The curvature of the energy in N for the spin-1 XXZ model on a square

The bonds ⟨ij⟩ are 1–2, 1–4, 2–3, 3–4. H = Σ J [SᵢˣSⱼˣ + SᵢʸSⱼʸ + Δ SᵢᶻSⱼᶻ], in the sector whose total Sᶻ is N below its maximum. With E(N) the lowest eigenvalue, is G = E(N + 1) + E(N − 1) − 2E(N) positive?
  (a) N = 4; J = 2; Δ = 1
  (b) N = 4; J = 2; Δ = −1/2

Bounds are rounded outwards (lower ones down, upper ones up). Percentages come from the rounded numbers as printed.

(a) Take N = 3. Turn sites 1 and 3 by π about z, which reverses the sign of the transverse terms (Marshall). Label each site by its number m of steps down from Sᶻ = 1, and write each coefficient as ψ times the root of the product of the binomial coefficients C(2, m). No off-diagonal element is positive, so by Perron–Frobenius some ground state is nonnegative and has every symmetry. Up to the site permutations (1 2 3 4) and (1 3), the amplitudes (with their weights) are ψ₁ on 2100 (16), ψ₂ on 2010 (8), ψ₃ on 1110 (32). The weight w counts the configurations that share an amplitude, times that product. H is symmetric for the squared norm Σ wψ², and ⟨H⟩ = Σ wψ(Hψ)/Σ wψ². On the amplitudes, H acts as
  (Hψ)₁ = −2ψ₁ − 2ψ₂ − 4ψ₃
  (Hψ)₂ = −4ψ₁ − 4ψ₂ − 8ψ₃
  (Hψ)₃ = −2ψ₁ − 2ψ₂ − 4ψ₃
For any positive ψ, the lowest level is a weighted average of the entry-by-entry ratios Hψ/ψ, as the overlap of ψ with that nonnegative ground state shows. So the least ratio is a lower bound (Barta), while ⟨H⟩ is an upper bound. ψ = (1, 2, 1) gives Hψ = (−10, −20, −10), and the ratios are all equal, so E(3) = −10.

Take N = 4. The amplitudes (with their weights) are ψ₁ on 2200 (4), ψ₂ on 2110 (32), ψ₃ on 2101 (16), ψ₄ on 2020 (2), ψ₅ on 1111 (16). Now
  (Hψ)₁ = −8ψ₂
  (Hψ)₂ = −ψ₁ − 2ψ₂ − 4ψ₃ − ψ₄ − 4ψ₅
  (Hψ)₃ = −8ψ₂
  (Hψ)₄ = −16ψ₂ − 8ψ₄
  (Hψ)₅ = −8ψ₂
ψ = (2, 3, 2, 12, 2) gives Hψ = (−24, −36, −24, −144, −24), and the ratios are all equal, so E(4) = −12.

Take N = 5. The amplitudes (with their weights) are ψ₁ on 2210 (16), ψ₂ on 2120 (8), ψ₃ on 2111 (32). Now
  (Hψ)₁ = −2ψ₁ − 2ψ₂ − 4ψ₃
  (Hψ)₂ = −4ψ₁ − 4ψ₂ − 8ψ₃
  (Hψ)₃ = −2ψ₁ − 2ψ₂ − 4ψ₃
ψ = (1, 2, 1) gives Hψ = (−10, −20, −10), and the ratios are all equal, so E(5) = −10.

Hence G ≥ −10 − 10 − 2·(−12) = 4 and G ≤ −10 − 10 − 2·(−12) = 4. So G > 0, and at any chemical potential μ strictly between −2 and 2, E − μN is lower at N = 4 than at 3 or 5.

(b) Take N = 3. Up to the site permutations (1 2 3 4) and (1 3), the amplitudes (with their weights) are ψ₁ on 2100 (16), ψ₂ on 2010 (8), ψ₃ on 1110 (32). Now
  (Hψ)₁ = −2ψ₁ − 2ψ₂ − 4ψ₃
  (Hψ)₂ = −4ψ₁ + 2ψ₂ − 8ψ₃
  (Hψ)₃ = −2ψ₁ − 2ψ₂ − 4ψ₃
ψ = (6, 7, 6) gives Hψ = (−50, −58, −50), with ratios of about −8.33, −8.29, −8.33. The least gives E(3) ≥ −25/3 ≥ −8.3334, and ⟨H⟩ = (−4800 − 3248 − 9600)/(576 + 392 + 1152) = −2206/265 ≤ −8.3245.

Take N = 4. The amplitudes (with their weights) are ψ₁ on 2200 (4), ψ₂ on 2110 (32), ψ₃ on 2101 (16), ψ₄ on 2020 (2), ψ₅ on 1111 (16). Now
  (Hψ)₁ = −8ψ₂
  (Hψ)₂ = −ψ₁ + ψ₂ − 4ψ₃ − ψ₄ − 4ψ₅
  (Hψ)₃ = −8ψ₂
  (Hψ)₄ = −16ψ₂ + 4ψ₄
  (Hψ)₅ = −8ψ₂
ψ = (25, 27, 25, 35, 25) gives Hψ = (−216, −233, −216, −292, −216), with ratios of about −8.64, −8.63, −8.64, −8.34, −8.64. The least gives E(4) ≥ −8.64, and ⟨H⟩ = (−21600 − 201312 − 86400 − 20440 − 86400)/(2500 + 23328 + 10000 + 2450 + 10000) ≤ −8.6199.

Take N = 5. The amplitudes (with their weights) are ψ₁ on 2210 (16), ψ₂ on 2120 (8), ψ₃ on 2111 (32). Now
  (Hψ)₁ = −2ψ₁ − 2ψ₂ − 4ψ₃
  (Hψ)₂ = −4ψ₁ + 2ψ₂ − 8ψ₃
  (Hψ)₃ = −2ψ₁ − 2ψ₂ − 4ψ₃
ψ = (6, 7, 6) gives Hψ = (−50, −58, −50), with ratios of about −8.33, −8.29, −8.33. The least gives E(5) ≥ −25/3 ≥ −8.3334, and ⟨H⟩ = (−4800 − 3248 − 9600)/(576 + 392 + 1152) = −2206/265 ≤ −8.3245.

Hence G ≥ −8.3334 − 8.3334 − 2·(−8.6199) = 0.573 and G ≤ −8.3245 − 8.3245 − 2·(−8.64) = 0.631, a range of 9.8% of the uncertified numerical value 0.591. So G > 0, and at any chemical potential μ strictly between −0.2865 and 0.2865, E − μN is lower at N = 4 than at 3 or 5.